Free energy of the spin-½ Heisenberg ferromagnet on the stacked honeycomb lattice with two types of bond at T = 8

The infinite stacked honeycomb lattice has sites A and B in each cell (x,y,z). With a bare letter meaning cell 0, the bonds of type 1 are the translates of A–B, A–B(−1,0,0) and A–B(0,−1,0); those of type 2 are the translates of A–A(0,0,1) and B–B(0,0,1). Each site has Pauli matrices σ = (X, Y, Z), and H is the sum of −σᵢ·σⱼ over bonds of type 1 and −2 σᵢ·σⱼ over bonds of type 2. Bound f = −T ln tr e^(−H/T) per site.

Bounds are rounded outwards (lower ones down, upper ones up). Gaps and their scale Δ come from the printed numbers, and Δ is rounded up.

Cover the lattice with copies of a tile of N sites. The product of their Gibbs states gives Nf ≤ −T ln tr e^(−H_tile/T) + ⟨cut bonds⟩ (Gibbs–Bogoliubov). For a lower bound, put bonds related by H's symmetries in one class, and divide each coupling in the tile by the share of its class that the tiles keep. H is then the mean of that tiling's symmetric images, and as f is concave in H, Nf is at least the scaled tile's free energy.

The tile 1 = A, 2 = B has these levels.
total spin 0: 3
total spin 1: −1
The trace is 3e^(1/8) + e^(−3/8) ≈ 4.0867, and the cut bonds average zero, so f ≤ −5.6309. It lacks a class of bond, and so gives no lower bound.

The tile 1 = A(0,0,−1), 2 = B(0,0,−1), 3 = A, 4 = B, repeated by (1,0,0), (0,1,0) and (0,0,2), has these levels.
total spin 0: 6 − 4√3, 6 + 4√3
total spin 1: −2, 2, 6
total spin 2: −6
The trace is 5e^(3/4) + 3e^(1/4) + e^(0.1160) + 3e^(−1/4) + 3e^(−3/4) + e^(−1.616) ≈ 19.512, so f ≤ −5.9420. Scaling 1–2, 3–4 by 3 and 1–3, 2–4 by 2 makes the trace 5e^(7/4) + 3e^(1/4) + e^(0.053) + 3e^(−1/4) + 3e^(−7/4) + e^(−3.55) ≈ 36.566, so f ≥ −7.1983.

The tile 1 = A(0,0,−1), 2 = B(0,0,−1), 3 = A, 4 = B, 5 = A(0,0,1), 6 = B(0,0,1), repeated by (1,0,0), (0,1,0) and (0,0,3), has these levels.
total spin 0: the characteristic polynomial has the factor E³ − 19E² − 29E + 303, and the levels are −4.284, 3.592, 5, 9, 19.691
total spin 1: the characteristic polynomial has the factor E⁴ − 16E³ − 38E² + 568E + 509, and the levels are −5.657, −3 (×2), −0.865, 5, 6.484, 9 (×2), 16.038
total spin 2: −7 (×2), −3, 1, 5
total spin 3: −11
With them unrounded, the trace is 7e^(11/8) + 10e^(7/8) + 3e^(0.71) + e^(0.54) + 11e^(3/8) + … ≈ 92.778, so f ≤ −6.0402. Scaling 1–2, 3–4, 5–6 by 3 and 1–3, 2–4, 3–5, 4–6 by 3/2 makes the trace 7e^(21/8) + 5e^(15/8) + 3e^(1.31) + 5e^(9/8) + 3e^(0.80) + … ≈ 191.035, so f ≥ −7.0033.

These are the bounds from the tiles found to keep the most squared coupling, with times that leave out that search.
N | bonds kept | f ≥ | f ≤ | time
2 | 1 of 5 | – | −5.6309 | <0.01 s
4 | 4 of 10 | −7.1983 | −5.9420 | 0.01 s
6 | 7 of 15 | −7.0033 | −6.0402 | 0.02 s
8 | 10 of 20 | −6.9338 | −6.0895 | 0.03 s
10 | 13 of 25 | −6.8976 | −6.1190 | 0.1 s
12 | 16 of 30 | −6.8754 | −6.1387 | 2 s

Now order the sites by z, then y, then x, then letter. Give each a shield, a few earlier sites, and let h be its bonds to earlier sites. By strong subadditivity, f is at least the mean over sites of ⟨h⟩ − T[S(site and shield) − S(shield)]. Each term alone is at least −T ln λmax(R), where R is e^(−h/T) traced over the site.
A has the earlier neighbours B(−1,0,0), B(0,−1,0), A(0,0,−1), and R has eigenvalues 2.054 (×2), 2.162 (×2), 2.400 (×4). Its shield then grows by B(0,0,−1), A(0,1,−1), A(1,0,−1).
B has the earlier neighbours A, B(0,0,−1), and R has eigenvalues 2.037, 2.265 (×3). Its shield then grows by A(0,1,−1), A(1,0,−1), B(1,−1,0), B(0,1,−1).
So −4 ln(2.400 × 2.265) gives f ≥ −6.78. The Markov entropy decomposition instead minimizes that mean over density matrices that agree wherever their images under H's symmetries overlap, with shields grown to k sites. Its gap to the best tiling's f ≤ −6.1387 is given relative to Δ = 0.895, the most that the best lower bound lets f lie below −T ln 2.
k | unknown averages | f ≥ | gap/Δ | time
2 | 7 | −6.7388 | 67% | 0.1 s
3 | 12 | −6.5460 | 46% | 0.1 s
4 | 18 | −6.5135 | 42% | 0.2 s
5 | 155 | −6.4434 | 34% | 2 s
6 | 487 | −6.4400 | 34% | 12 s

These are some uncertified averages in the density matrices that attain those bounds, with a dash where none of them holds the sites.
average | k = 2 | k = 3 | k = 6
⟨XX⟩ on A, B | 0.196 | 0.157 | 0.117
⟨XX⟩ on A, A(0,0,1) | 0.211 | 0.203 | 0.191
⟨ZZ⟩ on B(−1,0,0), B(0,−1,0) | 0.333 | 0.333 | 0.050
⟨ZZ⟩ on B(−1,0,0), A(0,0,−1) | 0.331 | 0.148 | 0.058
⟨ZZ⟩ on A, A(0,1,−1) | – | 0.329 | 0.041

With translations as the only lattice symmetry, k = 5 gives −6.4590. For comparison, the high-temperature series −T ln 2 − (33/4)T⁻¹ + (19/2)T⁻² + (235/8)T⁻³ is no bound. It is set beside the bounds on f here.
T | k = 5 ≥ | tiles ≤ | series
32 | −22.430 | −22.352 | −22.428
16 | −11.571 | −11.419 | −11.562
8 | −6.444 | −6.138 | −6.371
4 | −4.379 | −3.739 | −3.782
2 | −3.820 | −2.763 | 0.536